Choosing moments to bound the energy of a C₁₀H₁₀ hydrocarbon with one heptagon in the Pariser–Parr–Pople model

The molecule is C₁₀H₁₀, with the SMILES C=CC1=CC(=C)C=CC=C1. Its 10 carbons, numbered in that order, have one π orbital each, and the 10 bonds are 1–2–3–4–5–6, 7–8–9–10, 3–10 and 5–7. The Hamiltonian is H = −t Σ hᵢⱼ + U Σ nᵢ↑nᵢ↓ + Σ Vᵢⱼ(nᵢ − 1)(nⱼ − 1), where hᵢⱼ = Σσ (c†ᵢσ cⱼσ + h.c.) hops along a bond. Here t = 2.4 eV and U = 11.13 eV. The geometry is idealized as flat, with bonds of 1.4 Å, regular rings, radial bonds from the rings and 120° angles in the chains; 1–2–3–4 is trans. The last sum has each pair of atoms once. At r Å apart, Vᵢⱼ is the Mataga–Nishimoto form U/(1 + Ur/14.4) rounded to 0.01 eV, which at the shortest distances gives 5.35 eV at 1.40 Å, 3.93 eV at 2.37 Å and 3.87 eV at 2.425 Å.

E₀ is the lowest energy of this finite lattice model with 10 π electrons. Which of 11 families of constraints raise a lower bound on it most cheaply?

Bounds are rounded outwards (lower ones down, upper ones up), and in the table of candidates, shares between 1.5% and 2% are rounded down. Unless stated otherwise, gaps and percentages come from the printed numbers.

The Hückel levels are −5.242, −3.883, −3.362, −1.943, −0.494, 0.986, 1.483, 2.903, 4.546 and 5.005 eV, so 10 free electrons close a shell below a gap of 1.480 eV, at a total of −29.85 eV. With the interaction, the best determinant found, which breaks spin symmetry with |n↑ − n↓| up to 0.67, gives E₀ ≤ −15.3023 eV, and a Lanczos vector of spin 0 over 63,504 determinants gives E₀ ≤ −17.8001 eV. Their difference, 2.4978 eV, serves as the correlation energy.

A ground state makes the matrix ⟨A†B⟩ positive semidefinite for A, B in any list of operators, and has ⟨A†(Σnᵢ − 10)⟩ = 0, so the least ⟨H⟩ under these conditions is a lower bound. The first list has 1, cᵢσ, nᵢ, nᵢ↑nᵢ↓, cᵢ↑cᵢ↓, the spins Sᵢ and their adjoints. Averaging over spin rotations leaves 335 unknown moments, and the bound is −29.6531 eV. No state has the optimal moments found. They make atom 5 empty, single and double with probabilities p₀ = 0.000, p₁ = 1.000 and p₂ = 0.000, for which Cauchy–Schwarz limits √(⟨h₄₅⟩² + ⟨h₅₆⟩² + ⟨h₅₇⟩²) to √(8p₁)(√p₀ + √p₂) = 0.00, yet they have √(0.875² + 1.583² + 0.817²) = 1.98.

At atom 3 the equations of motion are
  [c₃↑, H] = −2.4c₂↑ − 2.4c₄↑ − 2.4c₁₀↑ + 11.13n₃↓c₃↑ + φc₃↑,
  [n₃↓c₃↑, H] = 11.13n₃↓c₃↑ + φn₃↓c₃↑ − 2.4(n₃↓c₂↑ − S⁻₃c₂↓ + c†₂↓c₃↑c₃↓) − 2.4(n₃↓c₄↑ − S⁻₃c₄↓ + c†₄↓c₃↑c₃↓) − 2.4(n₃↓c₁₀↑ − S⁻₃c₁₀↓ + c†₁₀↓c₃↑c₃↓),
where φ = 5.35(n₂ − 1) + 5.35(n₄ − 1) + 5.35(n₁₀ − 1) + 3.87(n₁ − 1) + … is the potential of the other atoms.
They suggest some of these 11 candidates, each taken together with adjoints, spin-rotated images and i ↔ j:
- Hubbard operators: nᵢ↓cᵢ↑ on the 10 atoms
- bond hops: c†ᵢσ cⱼσ′ on the 10 bonds
- bond pairs: cᵢσ cⱼσ′ on the 10 bonds
- spin-dressed electrons: Sᶻᵢcⱼ↑ + S⁻ᵢcⱼ↓ on the 10 bonds
- charge-dressed electrons: nᵢcⱼ↑ on the 10 bonds
- exchange operators: Sᵢ·Sⱼ on the 10 bonds
- distant charge dressings: nᵢcₖ↑ on the 12 pairs i, k two bonds apart
- distant pair dressings: c†ₖ↓cᵢ↑cᵢ↓ on the 12 pairs i, k two bonds apart
- two-site density matrices: ρ ⪰ 0 on the 10 bonds
- three-site density matrices: ρ ⪰ 0 on the 12 connected triples
- stationarity conditions: ⟨[H, A†B]⟩ = 0, true of any eigenstate, for A and B of the form cᵢ↑ or nᵢ↓cᵢ↑

Each round tries every candidate left. The table gives the share of the remaining gap that it closes, and in brackets the moments that it adds. Of those that close at least 2% and a third of the round's largest share, the best per added moment is kept. A row ends when its family is kept. We stop after six rounds. Figures for sets whose bounds aren't printed use unrounded values.

candidate | round 1 | round 2 | round 3 | round 4 | round 5 | round 6
Hubbard operators | 74% (135) | 62% (105)
bond hops | 82% (428) | 73% (408) | 41% (408)
bond pairs | 47% (190) | 22% (170) | 0% (170) | 1.7% (146) | 7% (146)
spin-dressed electrons | 0% (358) | 36% (328) | 33% (488) | 41% (452)
charge-dressed electrons | 52% (358) | 30% (328) | 37% (488) | 14% (452) | 21% (728) | 16% (728)
exchange operators | 0% (205) | 0% (205) | 0% (205) | <0.1% (295) | 0.1% (271) | 0.1% (271)
distant charge dressings | 1% (468) | 5% (468) | 19% (612) | 6% (562) | 10% (962) | 8% (962)
distant pair dressings | 1% (440) | 4% (440) | 9% (608) | 3% (608) | 5% (958) | 6% (908)
two-site density matrices | 33% (30)
three-site density matrices | 65% (882) | 48% (852) | 28% (816) | 17% (708) | 19% (612) | 14% (588)
stationarity conditions | 0% (180) | 0% (180) | 0% (180) | <0.1% (170) | <0.1% (170) | <0.1% (170)

round | added | moments | largest block | seconds for the kept set | E₀ ≥ | gap/correlation energy
1 | two-site density matrices | 365 | 20 | 0.2 | −25.7210 | 317%
2 | Hubbard operators | 470 | 20 | 0.3 | −20.8369 | 122%
3 | bond hops | 878 | 40 | 1.1 | −19.5810 | 71%
4 | spin-dressed electrons | 1330 | 40 | 1.8 | −18.8505 | 42%
5 | bond pairs | 1476 | 40 | 2.4 | −18.7720 | 39%
6 | three-site density matrices | 2064 | 40 | 5.3 | −18.6386 | 34%

The spin-dressed electrons work together with the two-site density matrices: they raise the bound by under 0.001 eV in round 1, but by 2.847 eV in round 2. Once the Hubbard operators are in, the gain from bond hops falls from 5.800 eV to 1.2559 eV. Leaving one family out of the final set multiplies its gap by 1.00 (two-site density matrices), 1.16 (Hubbard operators), 1.57 (bond hops), 1.64 (spin-dressed electrons), 1.01 (bond pairs) and 1.16 (three-site density matrices).

Here are some uncertified moments of the optima found, beside the trial state's. Some spin correlations are left out.

moment | round 1 | round 2 | round 6 | trial state
⟨n₁⟩ | 0.996 | 0.999 | 1.001 | 1.001
⟨n₂⟩ | 1.005 | 1.003 | 1.002 | 1.002
⟨n₃⟩ | 0.997 | 1.001 | 1.000 | 1.004
⟨n₄⟩ | 0.988 | 0.997 | 0.988 | 0.977
⟨n₅⟩ | 0.993 | 1.003 | 1.014 | 1.016
⟨n₁↑n₁↓⟩ | 0.075 | 0.108 | 0.119 | 0.119
⟨n₂↑n₂↓⟩ | 0.079 | 0.145 | 0.146 | 0.147
⟨n₃↑n₃↓⟩ | 0.052 | 0.159 | 0.163 | 0.168
⟨n₄↑n₄↓⟩ | 0.039 | 0.115 | 0.129 | 0.132
⟨n₅↑n₅↓⟩ | 0.060 | 0.167 | 0.177 | 0.175
⟨h₁₂⟩ | 1.442 | 1.537 | 1.541 | 1.573
⟨h₂₃⟩ | 1.208 | 0.883 | 0.793 | 0.739
⟨h₃₄⟩ | 1.110 | 1.127 | 1.217 | 1.344
⟨h₃,₁₀⟩ | 1.000 | 1.029 | 0.920 | 0.749
⟨h₄₅⟩ | 1.064 | 0.981 | 0.908 | 0.753
⟨S₁·S₂⟩ | – | – | −0.468 | −0.482
⟨S₂·S₃⟩ | – | – | −0.136 | −0.111
⟨S₃·S₄⟩ | – | – | −0.311 | −0.349
⟨S₃·S₁₀⟩ | – | – | −0.188 | −0.105

The mean occupations per one-electron orbital, each rounded on its own, are:

level | round 1 | round 2 | round 6 | trial state
−5.242 | 1.996 | 1.976 | 1.930 | 1.937
−3.883 | 1.960 | 1.955 | 1.923 | 1.898
−3.362 | 1.971 | 1.944 | 1.915 | 1.885
−1.943 | 1.968 | 1.850 | 1.855 | 1.824
−0.494 | 1.809 | 1.373 | 1.535 | 1.651
0.986 | 0.156 | 0.475 | 0.362 | 0.249
1.483 | 0.086 | 0.270 | 0.240 | 0.260
2.903 | 0.034 | 0.093 | 0.122 | 0.148
4.546 | 0.010 | 0.034 | 0.064 | 0.079
5.005 | 0.010 | 0.030 | 0.053 | 0.068

With the multipliers checked in interval arithmetic, the families kept give −18.6386 ≤ E₀ ≤ −17.8001 eV. For the plain Hubbard model on the same graph, in units of t, here is the bracket with the first list and Hubbard operators, and the share of it that one more family closes.

model | Hubbard, U = 1t | Hubbard, U = 2t | Hubbard, U = 4t
E₀ ≤ | −10.123 | −8.235 | −5.627
E₀ ≥ | −10.304 | −8.760 | −6.614
bond hops | 0% | 0.4% | 1%
bond pairs | 0% | 0% | 0%
spin-dressed electrons | 55% | 56% | 55%
charge-dressed electrons | 17% | 16% | 17%
exchange operators | 0% | 0% | 0%
distant charge dressings | 16% | 9% | 4%
distant pair dressings | 11% | 6% | 2%
two-site density matrices | 0% | 0% | 0%
three-site density matrices | 9% | 14% | 24%
stationarity conditions | 0.1% | 0% | 0%